From DQG towards DQG+T1+T2, one inequality at a time: HSBO with B–O at 1.8 Å, (8e, 8o)

The model geometry is planar Cs, with these bond lengths in Å: B–O 1.21; B–S 1.77; S–H 1.34. Angles: O–B–S 180°, H–S–B 94°. From there B–O is set to 1.8 Å, the pieces moving rigidly. H is the Coulomb Hamiltonian of 8 electrons in the 8 natural orbitals of a ¹A′ CASSCF/def2-SVP solution, with 11 inner orbitals (9 a′, 2 a″) kept full. This finite model is defined by its integrals in double precision, and its lower bounds say nothing about the continuum.

Orbitals (Cs labels; main atomic weights):
1 (a′): σ(B–S); S 3p 61%, B 2s 23%
2 (a″): π(B–O); O 2p 87%, B 2p 13%
3 (a′): σ(B–O); O 2p 61%, B 2s 19%
4 (a′): in-plane π(B–O); O 2p 79%, B 2p 21%
5 (a′): in-plane π*(B–O); B 2p 69%, O 2p 20%
6 (a′): σ*(B–O); B 2s 36%, O 2p 36%
7 (a″): π*(B–O, B–S); B 2p 65%, O 2p 12%, non-valence 16%
8 (a′): σ*(B–S); S 3p 34%, B 2p 31%, non-valence 11%

The determinant Φ with occupations |22220000⟩ lies at −497.2632 hartree. E is H's lowest singlet eigenvalue, in millihartree (mEh) from there, and −E will be called the correlation energy. Starting from the DQG lower bound, how much does each short violated inequality of type T1 or T2 buy?

Energy bounds are rounded outwards (lower ones down, upper ones up). The gaps and percentages that follow come from the printed numbers.

⟨H⟩ is linear in the one- and two-electron density matrices (the moments), so its minimum under conditions that every state obeys is a lower bound, here certified in interval arithmetic. The minimizing moments are called the optimum. With annihilators a, occupations n = a†a and their total N, ⟨B†B⟩ ≥ 0 for any linear combination B of monomials aa (D), a†a† (Q) or a†a (G). For aaa (T1) or a†aa (T2), the three-electron terms cancel in ⟨B†B + BB†⟩ ≥ 0. The moments are spin-invariant, and obey the sum rules ⟨X(N − 8)⟩ = ⟨XS_z⟩ = 0 for X = 1 or a†a.

Full CI (924 ¹A′ functions) gives a state Ψ with the leading weights |22220000⟩ 0.870, |22111100⟩ 0.024, |22202000⟩ 0.021, |21211010⟩ 0.018, |21120110⟩ 0.017, |22020200⟩ 0.016 and occupations 1.982, 1.933, 1.908, 1.897, 0.104, 0.094, 0.067, 0.015. Ψ proves E ≤ −189.98 and is numerically exact, so a lower bound's gap to that is its own slack. DQG gives E ≥ −207.18, a gap of 9.1% of the correlation energy, and DQG+T1+T2 gives E ≥ −192.39 (1.3%, in 7.9 s). Each step below finds a few monomials that expose a violation in the last optimum, imposes the condition on all their combinations (a small block of its matrix), and minimizes again. Progress is given as a share of the way from DQG to DQG+T1+T2. Moments are uncertified, and those of the DQG optimum include the occupations 1.975, 1.921, 1.893, 1.877, 0.124, 0.111, 0.078, 0.021.

Step 1. The optimum violates T1 on orbitals 1 [σ(B–S)], 5 [in-plane π*(B–O)] and 8 [σ*(B–S)]. For B = a₈↑a₅↑a₁↑ (braces are anticommutators), {B†, B} = n₁↑n₅↑n₈↑ + (1−n₁↑)(1−n₅↑)(1−n₈↑) = 1 − n₁↑ − n₅↑ − n₈↑ + n₁↑n₅↑ + n₁↑n₈↑ + n₅↑n₈↑ has the mean 0.001 in Ψ, but −0.004 in that optimum. Then E ≥ −206.92, up by 0.26, and 1.8% of the way.

Step 2. The optimum violates T1 on orbitals 1 [σ(B–S)], 7 [π*(B–O, B–S)] and 8 [σ*(B–S)]. For B = a₈↑a₇↓a₁↑, {B†, B} = n₁↑n₇↓n₈↑ + (1−n₁↑)(1−n₇↓)(1−n₈↑) = 1 − n₁↑ − n₇↓ − n₈↑ + n₁↑n₇↓ + n₁↑n₈↑ + n₇↓n₈↑ has the mean 0.002 in Ψ, but −0.004 in that optimum. Then E ≥ −206.68, up by 0.24, and 3.4% of the way.

Step 3. The optimum violates T1 on orbitals 1 [σ(B–S)], 5 [in-plane π*(B–O)] and 8 [σ*(B–S)]. For B = a₈↑a₅↓a₁↑, {B†, B} = n₁↑n₅↓n₈↑ + (1−n₁↑)(1−n₅↓)(1−n₈↑) = 1 − n₁↑ − n₅↓ − n₈↑ + n₁↑n₅↓ + n₁↑n₈↑ + n₅↓n₈↑ has the mean 0.0016 in Ψ, but −0.0018 in that optimum. Then E ≥ −206.60, up by 0.08, and 3.9% of the way.

Step 4. The optimum violates T1 on orbitals 2 [π(B–O)], 3 [σ(B–O)] and 7 [π*(B–O, B–S)]. Take B₁ = a₇↑a₃↓a₃↑ and B₂ = a₇↑a₂↓a₂↑.
rounded mean of | Ψ | after step 3
{B₁†, B₁} = n₃↑n₃↓n₇↑ + (1−n₃↑)(1−n₃↓)(1−n₇↑) = 1 − n₃↑ − n₃↓ − n₇↑ + n₃↑n₃↓ + n₃↑n₇↑ + n₃↓n₇↑ | 0.0400 | 0.0424
{B₂†, B₂} = n₂↑n₂↓n₇↑ + (1−n₂↑)(1−n₂↓)(1−n₇↑) | 0.0020 | −0.0006
{B₁†, B₂} = [n₇↑ + (1−n₇↑)]a†₃↑a†₃↓a₂↓a₂↑ = a†₃↑a†₃↓a₂↓a₂↑ | 0.0066 | 0.0102
The last column's −0.0006 for B₂ is already impossible, and the cross term makes it worse. For B = B₁ − 3B₂, ⟨B†B + BB†⟩ = 0.0424 − 9×0.0006 − 6×0.0102 = −0.0242, against 0.0184 in Ψ. Then E ≥ −206.57, up by 0.03, and 4.1% of the way.

Step 5. The optimum violates T2 on orbitals 1 [σ(B–S)], 3 [σ(B–O)] and 8 [σ*(B–S)]. Take B₁ = a†₁↓a₈↓a₁↑ and B₂ = a†₃↓a₈↓a₁↑.
rounded mean of | Ψ | after step 4
{B₁†, B₁} = n₁↑(1−n₁↓)n₈↓ + (1−n₁↑)n₁↓(1−n₈↓) = n₁↓ − n₁↑n₁↓ + n₁↑n₈↓ − n₁↓n₈↓ | 0.0018 | 0.0004
{B₂†, B₂} = n₁↑(1−n₃↓)n₈↓ + (1−n₁↑)n₃↓(1−n₈↓) | 0.0022 | 0.0000
{B₁†, B₂} = −[n₁↑n₈↓ − (1−n₁↑)(1−n₈↓)]a†₃↓a₁↓ = (1 − n₁↑ − n₈↓)a†₃↓a₁↓ | 0.0006 | 0.0019
In the last column B₂ has a mean square of about zero, which by Cauchy–Schwarz leaves no room for such a cross term. For B = B₁ − B₂, ⟨B†B + BB†⟩ = 0.0004 + 0.0000 − 2×0.0019 = −0.0034, against 0.0028 in Ψ. Then E ≥ −206.42, up by 0.15, and 5.1% of the way.

Step 6. The optimum violates T2 on orbitals 1 [σ(B–S)], 3 [σ(B–O)] and 7 [π*(B–O, B–S)]. Take B₁ = a†₁↓a₇↓a₇↑ and B₂ = a†₁↓a₃↓a₁↑.
rounded mean of | Ψ | after step 5
{B₁†, B₁} = (1−n₁↓)n₇↑n₇↓ + n₁↓(1−n₇↑)(1−n₇↓) = n₁↓ − n₁↓n₇↑ − n₁↓n₇↓ + n₇↑n₇↓ | 0.9386 | 0.9395
{B₂†, B₂} = n₁↑(1−n₁↓)n₃↓ + (1−n₁↑)n₁↓(1−n₃↓) | 0.0018 | −0.0005
{B₁†, B₂} = [(1−n₁↓) + n₁↓]a†₇↑a†₇↓a₃↓a₁↑ = a†₇↑a†₇↓a₃↓a₁↑ | 0.0096 | 0.0336
The last column's −0.0005 for B₂ is already impossible, and the cross term makes it worse. For B = B₁ − 17B₂, ⟨B†B + BB†⟩ = 0.9395 − 289×0.0005 − 34×0.0336 = −0.3474, against 1.1324 in Ψ. Then E ≥ −206.36, up by 0.06, and 5.5% of the way.

Step 7. The optimum violates T1 on orbitals 1 [σ(B–S)], 3 [σ(B–O)], 6 [σ*(B–O)] and 8 [σ*(B–S)]. Take B₁ = a₈↑a₆↑a₃↑ and B₂ = a₈↑a₆↑a₁↑.
rounded mean of | Ψ | after step 6
{B₁†, B₁} = n₃↑n₆↑n₈↑ + (1−n₃↑)(1−n₆↑)(1−n₈↑) = 1 − n₃↑ − n₆↑ − n₈↑ + n₃↑n₆↑ + n₃↑n₈↑ + n₆↑n₈↑ | 0.0049 | 0.0022
{B₂†, B₂} = n₁↑n₆↑n₈↑ + (1−n₁↑)(1−n₆↑)(1−n₈↑) | 0.0009 | −0.0007
{B₁†, B₂} = [n₆↑n₈↑ − (1−n₆↑)(1−n₈↑)]a†₃↑a₁↑ = −(1 − n₆↑ − n₈↑)a†₃↑a₁↑ | −0.0016 | −0.0032
The last column's −0.0007 for B₂ is already impossible, and the cross term makes it worse. For B = B₁ + B₂, ⟨B†B + BB†⟩ = 0.0022 − 0.0007 − 2×0.0032 = −0.0049, against 0.0026 in Ψ. Then E ≥ −206.18, up by 0.18, and 6.8% of the way.

Step 8. The optimum violates T2 on orbitals 2 [π(B–O)], 3 [σ(B–O)], 4 [in-plane π(B–O)] and 7 [π*(B–O, B–S)]. Take B₁ = a†₄↓a₄↑a₂↑, B₂ = a†₃↓a₃↑a₂↑ and B₃ = a†₇↓a₇↑a₂↑.
rounded mean of | Ψ | after step 7
{B₁†, B₁} = n₂↑n₄↑(1−n₄↓) + (1−n₂↑)(1−n₄↑)n₄↓ = n₄↓ + n₂↑n₄↑ − n₂↑n₄↓ − n₄↑n₄↓ | 0.0196 | 0.0219
{B₂†, B₂} = n₂↑n₃↑(1−n₃↓) + (1−n₂↑)(1−n₃↑)n₃↓ | 0.0180 | 0.0207
{B₃†, B₃} = n₂↑n₇↑(1−n₇↓) + (1−n₂↑)(1−n₇↑)n₇↓ | 0.0040 | 0.0018
{B₁†, B₂} = [n₂↑ + (1−n₂↑)]a†₃↓a†₄↑a₄↓a₃↑ = a†₃↓a†₄↑a₄↓a₃↑ | −0.0084 | −0.0124
{B₁†, B₃} = [n₂↑ + (1−n₂↑)]a†₄↑a†₇↓a₇↑a₄↓ = a†₄↑a†₇↓a₇↑a₄↓ | 0.0028 | 0.0051
{B₂†, B₃} = [n₂↑ + (1−n₂↑)]a†₃↑a†₇↓a₇↑a₃↓ = a†₃↑a†₇↓a₇↑a₃↓ | 0.0029 | 0.0044
For B = B₁ + B₂ − 2B₃, the last column gives ⟨B†B + BB†⟩ = 0.0219 + 0.0207 + 4×0.0018 − 2×0.0124 − 4×0.0051 − 4×0.0044 = −0.0130, against 0.0140 in Ψ. Then E ≥ −206.12, up by 0.06, and 7.2% of the way.

Some later steps, taken in the same way:
step | type | the block's lowest eigenvalue | E ≥ | of the way | gap over −E
10 | T1 | −0.0026 | −206.05 | 7.6% | 8.5%
15 | T1 | −0.0015 | −205.94 | 8.4% | 8.4%
20 | T1 | −0.0011 | −205.73 | 9.8% | 8.3%
30 | T1 | −0.00055 | −205.46 | 12% | 8.1%
40 | T2 | −0.00025 | −205.31 | 13% | 8.1%

At step 10, withdrawing the block of step 1, 2, 3, 4, 5, 6, 7 or 8 would cost 0.09, 0.16, 0.03, 0.06, 0.09, 0.02, 0.19 or 0.09 mEh. After step 40, the whole matrices still have an eigenvalue of −0.0088 in T1 and −0.011 in T2.